Two-electron density-matrix bounds for nitrogen dioxide (NO₂) with N–O1 at 1.7 Å, (7e, 7o)

The model geometry is C2v, with these bond lengths in Å: each N–O 1.18. Angle: O1–N–O2 135°. From there N–O1 is set to 1.7 Å, the pieces moving rigidly. H is the Coulomb Hamiltonian of 7 electrons in the 7 natural orbitals of a ²A′ CASSCF/cc-pVDZ solution, with 8 inner orbitals (6 a′, 2 a″) kept full. This finite model is defined by its integrals in double precision, and its lower bounds say nothing about the continuum.

Orbitals (Cs labels; main atomic weights):
1 (a′): in-plane π(N–O2); O2 2p 60%, N 2p 22%
2 (a′): σ(N–O2); O2 2p 54%, N 2p 41%
3 (a′): σ(N–O1); O1 2p 56%, N 2p 28%
4 (a′): O1 2p
5 (a′): σ*(N–O1); N 2p 43%, O1 2p 37%
6 (a′): σ*(N–O2); N 2p 38%, O2 2p 29%
7 (a″): π*(N–O2); N 2p 54%, O2 2p 27%, non-valence 17%

The determinant Φ with occupations |2221000⟩ and unpaired spins up lies at −203.9504 hartree. E is H's lowest doublet eigenvalue, in millihartree (mEh) from there, and −E will be called the correlation energy. How closely does each positivity condition bound E, and what does it forbid?

Energy bounds are rounded outwards (lower ones down, upper ones up). The gaps and percentages that follow come from the printed numbers, and are rounded down where marked ≥.

⟨H⟩ is linear in the one- and two-electron density matrices (the moments), so its minimum under conditions that every state obeys is a lower bound, here certified in interval arithmetic. The minimizing moments are called the optimum. With annihilators a, occupations n = a†a and their total N, ⟨B†B⟩ ≥ 0 for any linear combination B of monomials aa (D), a†a† (Q) or a†a (G). For aaa (T1) or a†aa (T2), the three-electron terms cancel in ⟨B†B + BB†⟩ ≥ 0. With S_z = S = 1/2, the sum rules are ⟨X(N↑ − 4)⟩ = ⟨X(N↓ − 3)⟩ = ⟨XS₊⟩ = 0 for X = 1 or a†a. They fix 6 ↑↑, 12 ↑↓ and 3 ↓↓ electron pairs, and 3, 12 and 6 hole pairs. The 1,107 distinct moments fill blocks of these sizes.
operators | A′ | A″
D, Q, ΔS_z = 0 | 37 | 12
D, Q, ΔS_z = ±1 | 15 | 6
G, ΔS_z = 0 | 74 | 24
G, ΔS_z = ±1 | 37 | 12
T1, ΔS_z = ±1/2 | 96 | 51
T1, ΔS_z = ±3/2 | 20 | 15
T2, ΔS_z = ±1/2 | 330 | 160
T2, ΔS_z = ±3/2 | 96 | 51

H couples Φ by V = 204 mEh to a function with occupations |2201200⟩ that lies Δ = 596 above it, so those two alone reach about Δ/2 − √(V² + Δ²/4) = −63. Full CI (420 ²A′ functions) gives a state Ψ with the leading weights |2221000⟩ 0.876, |2201200⟩ 0.079, |2211100⟩ 0.020, |1121110⟩ 0.0067, |2021020⟩ 0.0050, |2202100⟩ 0.0032 and occupations 1.984, 1.978, 1.809, 1.003, 0.201, 0.021, 0.003. Ψ proves E ≤ −112.208 and is numerically exact, so a lower bound's gap to that is its own slack. Among cheaper upper bounds, CISD (99 functions) gives −106.7, CISDT (244 functions) gives −110.0 and CISDTQ (369 functions) gives −112.199, with excitations counted by orbital occupations.

In the ladder, Pauli caps each spin orbital at one electron. An eigenvalue is the least value of a condition's mean square over B with coefficients of norm 1, and the last column has those below −10⁻⁵ of the next two conditions, at each optimum.
conditions | E ≥ | gap | gap over −E | seconds | eigenvalues
D | −4273 | 4160.792 | 3708% | 0.5 | Q −2.5, G −8.9
D+Pauli | −3525 | 3412.792 | 3041% | 0.6 | Q −1.0, G −4.6
DQ | −652 | 539.792 | 481% | 0.5 | G −0.75, T1 −0.47
DG | −131.87 | 19.662 | 18% | 0.7 | Q −0.056, T1 −0.057
DQG | −121.24 | 9.032 | 8.0% | 0.8 | T1 −0.0085, T2 −0.011
DQG+T1 | −114.96 | 2.752 | 2.5% | 1.4 | T2 −0.0019
DQG+T2 | −112.476 | 0.268 | 0.24% | 9.2 | T1 −0.00005
DQG+T1+T2 | −112.472 | 0.264 | 0.24% | 13 | –

D alone lets orbital 2 [σ(N–O2)] hold 3.27 electrons, and Pauli closes 18% of the D gap.

The D+Pauli optimum violates Q, for example on orbital 2 [σ(N–O2)]. For B = a†₂↑a†₂↓, B†B = (1−n₂↑)(1−n₂↓) = 1 − n₂↑ − n₂↓ + n₂↑n₂↓ has the mean 0.006 in Ψ, but −0.865 in that optimum. In all, Q closes 84% of the D+Pauli gap. Imposing this inequality alone gives E ≥ −3167, or 12% of the gain from Q.

The DQ optimum violates G, for example on orbitals 4 [O1 2p] and 7 [π*(N–O2)]. For B = a†₄↑a₇↓, B†B = (1−n₄↑)n₇↓ = n₇↓ − n₄↑n₇↓ has the rounded mean 0.000 in Ψ, but −0.201 in that optimum. In all, G closes 98% of the DQ gap. Imposing this inequality alone gives E ≥ −650, or 0.4% of the gain from G. All of G on these 2 orbitals gives E ≥ −648, or 0.8% of that gain.

The DG optimum violates Q, for example on orbitals 1 [in-plane π(N–O2)], 3 [σ(N–O1)] and 5 [σ*(N–O1)]. Take B₁ = a†₅↑a†₅↓, B₂ = a†₃↑a†₃↓ and B₃ = a†₁↑a†₁↓.
rounded mean of | Ψ | DG
B₁†B₁ = (1−n₅↑)(1−n₅↓) = 1 − n₅↑ − n₅↓ + n₅↑n₅↓ | 0.883 | 0.859
B₂†B₂ = (1−n₃↑)(1−n₃↓) = 1 − n₃↑ − n₃↓ + n₃↑n₃↓ | 0.084 | 0.088
B₃†B₃ = (1−n₁↑)(1−n₁↓) = 1 − n₁↑ − n₁↓ + n₁↑n₁↓ | 0.003 | 0.004
B₁†B₂ = a₅↓a₅↑a†₃↑a†₃↓ = a†₃↑a†₃↓a₅↓a₅↑ | −0.266 | −0.270
B₁†B₃ = a₅↓a₅↑a†₁↑a†₁↓ = a†₁↑a†₁↓a₅↓a₅↑ | −0.039 | −0.099
B₂†B₃ = a₃↓a₃↑a†₁↑a†₁↓ = a†₁↑a†₁↓a₃↓a₃↑ | 0.012 | −0.011
For B = B₁ + 2B₂ + 2B₃, the last column gives ⟨B†B⟩ = 0.859 + 4×0.088 + 4×0.004 − 4×0.270 − 4×0.099 − 8×0.011 = −0.337, against 0.107 in Ψ. In all, Q closes 54% of the DG gap. Imposing this 3×3 block alone gives E ≥ −129.07, or 26% of the gain from Q. All of Q on these 3 orbitals gives E ≥ −126.72, or 48% of that gain.

The DQG optimum violates T1, for example on orbitals 3 [σ(N–O1)], 4 [O1 2p] and 5 [σ*(N–O1)]. Take B₁ = a₅↓a₅↑a₄↓ and B₂ = a₄↓a₃↓a₃↑ (braces are anticommutators).
rounded mean of | Ψ | DQG
{B₁†, B₁} = n₄↓n₅↑n₅↓ + (1−n₄↓)(1−n₅↑)(1−n₅↓) = 1 − n₄↓ − n₅↑ − n₅↓ + n₄↓n₅↑ + n₄↓n₅↓ + n₅↑n₅↓ | 0.8830 | 0.8804
{B₂†, B₂} = n₃↑n₃↓n₄↓ + (1−n₃↑)(1−n₃↓)(1−n₄↓) | 0.0806 | 0.0758
{B₁†, B₂} = [n₄↓ + (1−n₄↓)]a†₅↑a†₅↓a₃↓a₃↑ = a†₅↑a†₅↓a₃↓a₃↑ | −0.2658 | −0.2628
In the last column the cross term's size exceeds the Cauchy–Schwarz limit √(0.8804×0.0758) = 0.2583. For B = 2B₁ + 7B₂, ⟨B†B + BB†⟩ = 4×0.8804 + 49×0.0758 − 28×0.2628 = −0.1226, against 0.0390 in Ψ. In all, T1 closes 70% of the DQG gap. Imposing this 2×2 block alone gives E ≥ −121.18, or 1.0% of the gain from T1. All of T1 on these 3 orbitals gives E ≥ −120.74, or 8.0% of that gain.

The DQG optimum violates T2, for example on orbitals 4 [O1 2p] and 7 [π*(N–O2)]. For B = a†₇↑a₇↓a₄↓, {B†, B} = n₄↓(1−n₇↑)n₇↓ + (1−n₄↓)n₇↑(1−n₇↓) = n₇↑ − n₄↓n₇↑ + n₄↓n₇↓ − n₇↑n₇↓ has the rounded mean 0.000 in Ψ, but −0.002 in that optimum. In all, T2 closes 97% of the DQG gap. Imposing this inequality alone gives E ≥ −121.18, or 0.7% of the gain from T2. All of T2 on these 2 orbitals gives E ≥ −121.18, or 0.7% of that gain.

The DQG+T1 optimum violates T2, for example on orbitals 5 [σ*(N–O1)] and 7 [π*(N–O2)]. For B = a†₇↓a₇↑a₅↓, {B†, B} = n₅↓n₇↑(1−n₇↓) + (1−n₅↓)(1−n₇↑)n₇↓ = n₇↓ + n₅↓n₇↑ − n₅↓n₇↓ − n₇↑n₇↓ has the rounded mean 0.0000 in Ψ, but −0.0006 in that optimum. In all, T2 closes 90% of the DQG+T1 gap. Imposing this inequality alone gains next to nothing. All of T2 on these 2 orbitals gains next to nothing.

The optima's moments, here and above, are uncertified. In this selection, n with no arrow counts both spins, and S is an orbital's spin.
rounded mean of | Ψ | DQG+T1+T2 | DQG+T1 | DQG | DQ
n₁ | 1.984 | 1.984 | 1.982 | 1.975 | 1.639
n₂ | 1.978 | 1.978 | 1.977 | 1.974 | 1.756
n₃ | 1.809 | 1.808 | 1.803 | 1.800 | 1.211
n₄ | 1.003 | 1.003 | 1.005 | 1.011 | 1.003
n₅ | 0.201 | 0.202 | 0.205 | 0.203 | 0.735
n₆ | 0.021 | 0.022 | 0.023 | 0.025 | 0.243
n₇ | 0.003 | 0.003 | 0.006 | 0.012 | 0.413
a†₅↑a†₅↓a₃↓a₃↑ | −0.266 | −0.266 | −0.266 | −0.263 | −0.260
a†₆↑a†₆↓a₂↓a₂↑ | −0.074 | −0.075 | −0.077 | −0.079 | −0.154
a†₅↑a†₅↓a₁↓a₁↑ | −0.039 | −0.039 | −0.045 | −0.055 | −0.109
S₃·S₄ | −0.010 | −0.010 | −0.011 | −0.012 | −0.054
S₄·S₅ | −0.009 | −0.009 | −0.010 | −0.007 | −0.088

So −112.472 ≤ E ≤ −112.208. CISD provably holds at least 106.7/121.24 ≥ 88.0% of the correlation energy by DQG, and 106.7/112.472 ≥ 94.8% by DQG+T1+T2.